Weighted cluster bounds for the Hubbard model on the zigzag ladder at n = 1

Spin-½ electrons move on an infinite one-dimensional lattice. The bonds are of two types:
  α (first neighbours): j–(j+1)
  β (second neighbours): j–(j+2)
Each site has four bonds.

  H = −Σ_bonds t T_ij + Σ_sites U d_i,

with T_ij = Σ_σ (c†_iσ c_jσ + h.c.), n_i = n_i↑ + n_i↓ and d_i = n_i↑ n_i↓. Here t = 1 and U = 16. There is n = 1 electron per site, and e is the ground-state energy per site. How well do clusters of 2 to 8 sites, and stars, bound e from below?

Bounds are rounded outwards (lower ones down, upper ones up), and levels are rounded down unless marked “about”. Unless stated otherwise, gaps and percentages come from the printed numbers.

Single bonds. Sharing each site's terms equally among its bonds writes H − μ Σ n_i, with μ = 1, as a sum of two-site operators h.
  α, 1 per cell: h = −T_12 + 4(d_1 + d_2) − 0.25(n_1 + n_2). Its covalent and even ionic singlets form [[−0.5, −2], [−2, 3.5]]. With N = 0 to 4 electrons the lowest levels are 0, −1.25, 1.5 − 2√2 ≥ −1.3285, 2.25 and 7.
  β, 1 per cell: the same h as α.
A cell has ⟨Σ n_i⟩ = 1, so e ≥ −1.3285 − 1.3285 + 1 = −1.6570.

Stars. Give each site its own terms, with μ = 8, and half of each of its bonds. Its neighbours then enter through a single orbital 2, with hopping ½√(Σt²).
  Σt² = 4 × 1², so h = −T_12 + 16 d_1 − 8 n_1, with lowest levels 0, −4 − √17 ≥ −8.1232, −4 − 2√5 ≥ −8.4722, −4 − √17 ≥ −8.1232 and 0 for N = 0 to 4.
So e ≥ −8.4722 + 8 = −0.4722.

Upper bounds come from trial states. Uncorrelated sites, filled at random so as to minimize just the on-site terms, have energy 0. A Hartree–Fock state in a quadrupled cell (local spins up to 0.49, hardly any net spin) gives e ≤ −0.1856. Matrix-product states of bond dimension 16, 40 and 100 give e ≤ −0.2288, −0.2377 and −0.2381. A gap is the distance from a lower bound to −0.2381, relative to the energy 0.2381 gained over the uncorrelated sites.

Anderson's clusters. Averaging a ground state over the lattice's symmetries keeps its energy and gives equivalent terms equal means. So if a cluster operator h has the same total coefficient, for each type of term, as one cell of H − μ Σ n_i, then e − μ = ⟨h⟩, which is at least the lowest level λ of h over all sectors of particle number and Sᶻ. Each bound has its own best μ, and a cluster's means refer to a mixture of the lowest states of h with the right density. The table gives the lower bound on e when each total is shared equally, and when the shares are optimized.
row | sites | shape | bonds | largest sector | equal weights | optimized | gap | seconds
(a) | 0 1 2 | triangle | 2α 1β | 9 | −0.7594 | −0.5760 | 142% | <0.1
(b) | 0 1 2 3 | two triangles | 3α 2β | 36 | −0.5438 | −0.5316 | 123% | <0.1
(c) | 0 1 2 3 4 | three triangles | 4α 3β | 100 | −0.4054 | −0.3056 | 28% | 0.1
(d) | 0 1 2 3 4 5 | four triangles | 5α 4β | 400 | −0.3704 | −0.2785 | 17% | 0.3
(e) | 0 1 2 3 4 5 6 | five triangles | 6α 5β | 1225 | −0.3337 | −0.2637 | 11% | 1
(f) | 0 1 2 3 4 5 6 7 | six triangles | 7α 6β | 4900 | −0.3283 | −0.2567 | 7.8% | 8
Optimized, (c) with 5 sites beats every equal-weight row.

Number the sites as listed, from 1. Row (a) has bonds α 12 23, β 13. Its optimized weights, at μ = 12, round to
  h = −(T_12 + T_23)/2 − T_13 + 15.99(d_1 + d_3)/2 + 0.01 d_2 − 11.97(n_1 + n_3)/2 − 0.03 n_2.
With 0, 1, 2, … electrons the lowest levels are about 0.00, −7.06, −12.575, −12.576, −12.576, −11.01, −8.00. The proved minimum gives e ≥ −12.5764 + 12 = −0.5764. A separate certificate, not shown, has less rounded coefficients, and its own minimum over all particle numbers gives −0.5760.

Row (c) has bonds α 12 23 34 45, β 13 24 35. Its optimized weights, at μ = 6.92, round to
  h = −0.21(T_12 + T_45)/2 − 0.79(T_23 + T_34)/2 − 0.91(T_13 + T_35)/2 − 0.09 T_24 + 1.9(d_1 + d_5)/2 + 1.98(d_2 + d_4)/2 + 12.12 d_3 − 0.72(n_1 + n_5)/2 − 0.44(n_2 + n_4)/2 − 5.76 n_3.
The levels are about 0.00, −5.89, −6.65, −6.99, −7.182, −7.226, −6.76, −6.04, −5.22, −4.32, 2.16. The proved minimum gives e ≥ −7.2259 + 6.92 = −0.3059. A separate certificate with less rounded coefficients gives −0.3056.

Row (d) has bonds α 12 23 34 45 56, β 13 24 35 46. Its optimized weights, at μ = 7.2, round to
  h = −0.1(T_12 + T_56)/2 − 0.48(T_23 + T_45)/2 − 0.42 T_34 − 0.45(T_13 + T_46)/2 − 0.55(T_24 + T_35)/2 + 0.3(d_1 + d_6)/2 + 1.98(d_2 + d_5)/2 + 13.72(d_3 + d_4)/2 − 0.03(n_1 + n_6)/2 − 0.72(n_2 + n_5)/2 − 6.45(n_3 + n_4)/2.
The levels are about 0.00, −3.74, −6.71, −7.09, −7.443, −7.473, −7.479, −7.34, −7.18, −6.55, −5.86, −2.47, 1.60. The proved minimum gives e ≥ −7.4791 + 7.2 = −0.2791. A separate certificate with less rounded coefficients gives −0.2785.

Row (e) has bonds α 12 23 34 45 56 67, β 13 24 35 46 57. In its certificate, at μ = 7.31, h is the sum over rows of the coefficient times the average of the operators.
operators | equal share | mean at equal shares (uncertified) | optimized coefficient, rounded
T_ij on α bonds, total −1:
  T_12, T_67 | 1/3 | 0.19 | −0.07
  T_23, T_56 | 1/3 | 0.09 | −0.33
  T_34, T_45 | 1/3 | 0.18 | −0.6
T_ij on β bonds, total −1:
  T_13, T_57 | 2/5 | 0.60 | −0.32
  T_24, T_46 | 2/5 | 0.47 | −0.34
  T_35 | 1/5 | 0.29 | −0.34
d_i, total 16:
  d_1, d_7 | 2/7 | 0.01 | 0.16
  d_2, d_6 | 2/7 | 0.02 | 1
  d_3, d_5 | 2/7 | 0.02 | 10.08
  d_4 | 1/7 | 0.02 | 4.76
n_i, total −7.31:
  n_1, n_7 | 2/7 | 1.00 | −0.06
  n_2, n_6 | 2/7 | 1.00 | −0.27
  n_3, n_5 | 2/7 | 1.00 | −4.79
  n_4 | 1/7 | 1.00 | −2.19
The levels are about 0.00, −3.00, −5.49, −7.18, −7.40, −7.52, −7.566, −7.574, −7.51, −7.45, −7.11, −6.68, −4.51, −1.62, 1.38. The proved minimum gives e ≥ −7.5738 + 7.31 = −0.2638. A separate certificate with less rounded coefficients gives −0.2637. Equal weights let ⟨T_13⟩ exceed ⟨T_35⟩ by 0.31, and the optimum brings both to about 0.37.

Reweighting (e) gains 0.0700, or 73% of its gap at equal weights. By the unrounded bounds of separate runs, reweighting only T_ij gives 10% of that gain, only d_i gives 5% and only n_i gives 1%. Reweighting all but T_ij gives 19%, all but d_i gives 10% and all but n_i gives 28%.

The gap 0.0256 of (e) splits among the terms of H by the difference of their uncertified means:
term | coefficient per site | mean in the bound | in the best trial state | part of the gap
T_ij on α bonds | −1 | 0.15297 | 0.17116 | −0.0182
T_ij on β bonds | −1 | 0.37254 | 0.29007 | 0.0825
d_i | 16 | 0.01636 | 0.01394 | −0.0387

Result: −0.2567 ≤ e ≤ −0.2381, a gap of 7.8%. The lower bound comes from row (f), by a separate certificate that is not shown. The best mean-field energy found, −0.1856, is too high by 0.0525 to 0.0711.